Ranking eight arrangements of He₂H₂⁴⁺ at R = 1.5 bohr

Two electrons (three for doublets and quartets) move in the continuum around fixed charges Z = 2, 2, 1 and 1. In atomic units Ĥ is the sum of h = −∇²/2 − ΣZ/r for each electron and the Coulomb energies among the electrons and among the centres. With R = 1.5, the shapes are:
(a) He(1), He(2), H(1) and H(2) lie on a line in that order, with spacings R, 2R and R (C∞v)
(b) He(1), He(2) and H(2) form an equilateral triangle, at a distance R from H(1) at its centre (C2v, in the yz plane)
(c) He(2), H(1) and H(2) form an equilateral triangle, at a distance R from He(1) at its centre (C2v, in the yz plane)
(d) He(1), H(1), He(2) and H(2) go round a square of side R (D2h, in the xy plane, with He(1) at (1.06, 0, 0) and H(1) at (0, 1.06, 0))
(e) He(1), He(2), H(1) and H(2) go round a square of side R (C2v, in the yz plane)
(f) He(1), He(2), H(1) and H(2) form a regular tetrahedron of edge R (C2v, with He(1) at (0.75, 0, 0.35))
(g) H(1), He(1), H(2) and He(2) go round a rhombus of side R, whose angle at H(1) is 60° (D2h, in the xy plane, with H(1) at (1.30, 0, 0) and He(1) at (0, 0.75, 0))
(h) He(1), H(1), He(2) and H(2) go round a rhombus of side R, whose angle at He(1) is 60° (D2h, in the xy plane, with He(1) at (1.30, 0, 0) and H(1) at (0, 0.75, 0))
How are their lowest singlets, triplets, doublets and quartets ordered?

Bounds are rounded outwards (lower ones down, upper ones up). Widths come from the printed bounds.

Each shape's own Coulomb energy, and certified bounds on its lowest one-electron levels, are:

shape | centres' energy | lower bounds on the levels of h
(a) | 1/1.5 + 4/1.5 + 2/3 + 2·2/4.5 + 2/6 ≈ 5.222 | 1σ −4.118, 2σ −3.282, 3σ −2.251
(b) | 1/1.5 + 2·2/1.5 + 2·2/2.598 + 4/2.598 ≈ 6.413 | 1a₁ −4.096, 1b₂ −3.754, 2a₁ −2.953
(c) | 2·2/1.5 + 4/1.5 + 1/2.598 + 2·2/2.598 ≈ 7.258 | 1a₁ −4.773, 2a₁ −3.823, 1b₂ −2.830
(d) | 4·2/1.5 + 1/2.1213 + 4/2.1213 ≈ 7.690 | 1ag −4.612, 1b₃u −4.072, 1b₂u −3.053
(e) | 1/1.5 + 2·2/1.5 + 4/1.5 + 2·2/2.121 ≈ 7.886 | 1a₁ −4.855, 1b₂ −3.962, 2a₁ −3.250
(f) | 1/1.5 + 4·2/1.5 + 4/1.5 ≈ 8.667 | 1a₁ −5.133, 1b₁ −4.097, 2a₁ −3.294
(g) | 4·2/1.5 + 4/1.5 + 1/2.598 ≈ 8.385 | 1ag −5.078, 1b₂u −4.079, 1b₃u −3.236
(h) | 1/1.5 + 4·2/1.5 + 4/2.598 ≈ 7.540 | 1ag −4.458, 1b₃u −4.030, 2ag −2.906

The electrons' repulsion is positive, so filling those levels gives a lower bound, called bare. Bazley's bound restores part of the repulsion, by the Cauchy–Schwarz inequality 1/r₁₂ ≥ (Q r₁₂ Q)⁻¹ on a set Q of orbital pairs. Correlated Gaussians give the upper bound. If that lies below Bazley's bound ρ on the next level of the same symmetry (or a later one, if several are treated together), their residual, weighted by the inverse kinetic energy, gives a third lower bound (Temple and Lehmann). The lowest singlet has no node and so is totally symmetric, while for other spins the lower bounds are taken over every symmetry and Gaussians are tried in the likeliest. The leading configurations' weights are uncertified. Energies below include the centres' own, unrounded. Each enclosure's width is divided by the difference between the table's highest and lowest upper bounds, and braces group overlapping enclosures.

singlet | lowest found | bare | Bazley | best enclosure | width
(a) | ¹Σ⁺ (1σ)² 94% | −3.014 | −2.102 | [−2.0606953, −2.0606708] | 0.0017%
(b) | ¹A₁ (1a₁)² 85% | −1.780 | −1.134 | [−1.1135952, −1.1135399] | 0.0038%
(c) | ¹A₁ (1a₁)² 93% | −2.289 | −1.320 | [−1.2688298, −1.2687681] | 0.0043%
(d) | ¹Ag (1ag)² 92% | −1.534 | −0.771 | [−0.7459401, −0.7458602] | 0.0056%
(e) | ¹A₁ (1a₁)² 95% | −1.825 | −0.921 | [−0.8820166, −0.8819875] | 0.0020%
(f) | ¹A₁ (1a₁)² 96% | −1.600 | −0.666 | [−0.6232374, −0.6231574] | 0.0056%
(g) | ¹Ag (1ag)² 96% | −1.772 | −0.837 | [−0.79289548, −0.79289005] | 0.00038%
(h) | ¹Ag (1ag)² 89% | −1.377 | −0.681 | [−0.6562265, −0.6562116] | 0.0010%

So (a) < (c) < (b) < (e) < (g) < (d) < (h) < (f), with (a) the lowest of these by at least 0.7918410. Of 28 comparisons with the upper bounds, the bare bounds settle 6, Bazley's 27 and the best 28. Without the centres' energy the order is (f) < (g) < (e) < (c) < (d) < (h) < (b) < (a).

triplet | lowest found | bare | Bazley | best enclosure | width
(a) | ³Σ⁺ 1σ 2σ 99% | −2.178 | −1.561 | [−1.5493567, −1.5493109] | 0.0028%
(b) | ³B₂ 1a₁ 1b₂ 99% | −1.438 | −0.989 | [−0.9793751, −0.9793629] | 0.00074%
(c) | ³A₁ 1a₁ 2a₁ 99% | −1.339 | −0.722 | [−0.7052050, −0.7051588] | 0.0028%
(d) | ³B₃u 1ag 1b₃u over 99% | −0.994 | −0.463 | [−0.4564544, −0.4564337] | 0.0013%
(e) | ³B₂ 1a₁ 1b₂ over 99% | −0.932 | −0.304 | [−0.2921928, −0.2921729] | 0.0012%
(f) | ³B₁ 1a₁ 1b₁ over 99% | −0.564 | 0.091 | [0.1058153, 0.1058655] | 0.0030%
(g) | ³B₂u 1ag 1b₂u over 99% | −0.773 | −0.121 | [−0.10691531, −0.10691109] | 0.00025%
(h) | ³B₃u 1ag 1b₃u 99% | −0.949 | −0.474 | [−0.46505267, −0.46504883] | 0.00023%

So (a) < (b) < (c) < (h) < (d) < (e) < (g) < (f), with (a) the lowest of these by at least 0.5699358. Of 28 comparisons with the upper bounds, the bare bounds settle 12, Bazley's 28 and the best 28. Without the centres' energy the order is (f) < (g) < (e) < (d) < (h) < (c) < (b) < (a).

doublet | lowest found | bare | Bazley | best enclosure | width
(a) | ²Σ⁺ | −6.296 | −3.934 | [−3.894, −3.843] | 7.3%
(b) | ²B₂ | −5.534 | −3.662 | [−3.6129, −3.5880] | 3.5%
(c) | ²A₁ | −6.112 | −3.734 | [−3.6865, −3.6382] | 6.9%
(d) | ²B₃u | −5.606 | −3.481 | [−3.40723, −3.40165] | 0.79%
(e) | ²B₂ | −5.787 | −3.406 | [−3.3368, −3.3141] | 3.2%
(f) | ²B₁ | −5.697 | −3.236 | [−3.14818, −3.13961] | 1.2%
(g) | ²B₂u | −5.851 | −3.381 | [−3.28319, −3.27651] | 0.95%
(h) | ²B₃u | −5.407 | −3.451 | [−3.37580, −3.36897] | 0.97%

So (a) < (c) < (b) < (d) < (h) < (e) < (g) < (f), with (a) the lowest of these by at least 0.1565. Of 28 comparisons with the upper bounds, the bare bounds settle 0, Bazley's 22 and the best 28. Without the centres' energy the order is (f) < (g) < (e) < (d) < {(c), (h)} < (b) < (a).

quartet | lowest found | bare | Bazley | best enclosure | width
(a) | ⁴Σ⁺ | −4.429 | −3.285 | [−3.27587, −3.26876] | 0.54%
(b) | ⁴B₂ | −4.391 | −2.951 | [−2.9422, −2.9266] | 1.2%
(c) | ⁴B₂ | −4.169 | −2.491 | [−2.4873, −2.4618] | 1.9%
(d) | ⁴B₁g | −4.047 | −2.376 | [−2.34981, −2.34470] | 0.39%
(e) | ⁴B₂ | −4.182 | −2.421 | [−2.4127, −2.3957] | 1.3%
(f) | ⁴B₁ | −3.858 | −1.979 | [−1.9550, −1.9415] | 1.0%
(g) | ⁴B₁g | −4.009 | −2.142 | [−2.11183, −2.10698] | 0.37%
(h) | ⁴B₃u | −3.855 | −2.254 | [−2.230, −2.20733] | 1.7%

So (a) < (b) < (c) < (e) < (d) < (h) < (g) < (f), with (a) the lowest of these by at least 0.32656. Of 28 comparisons with the upper bounds, the bare bounds settle 0, Bazley's 28 and the best 28. Without the centres' energy the order is (f) < (g) < (e) < (d) < (h) < (c) < (b) < (a).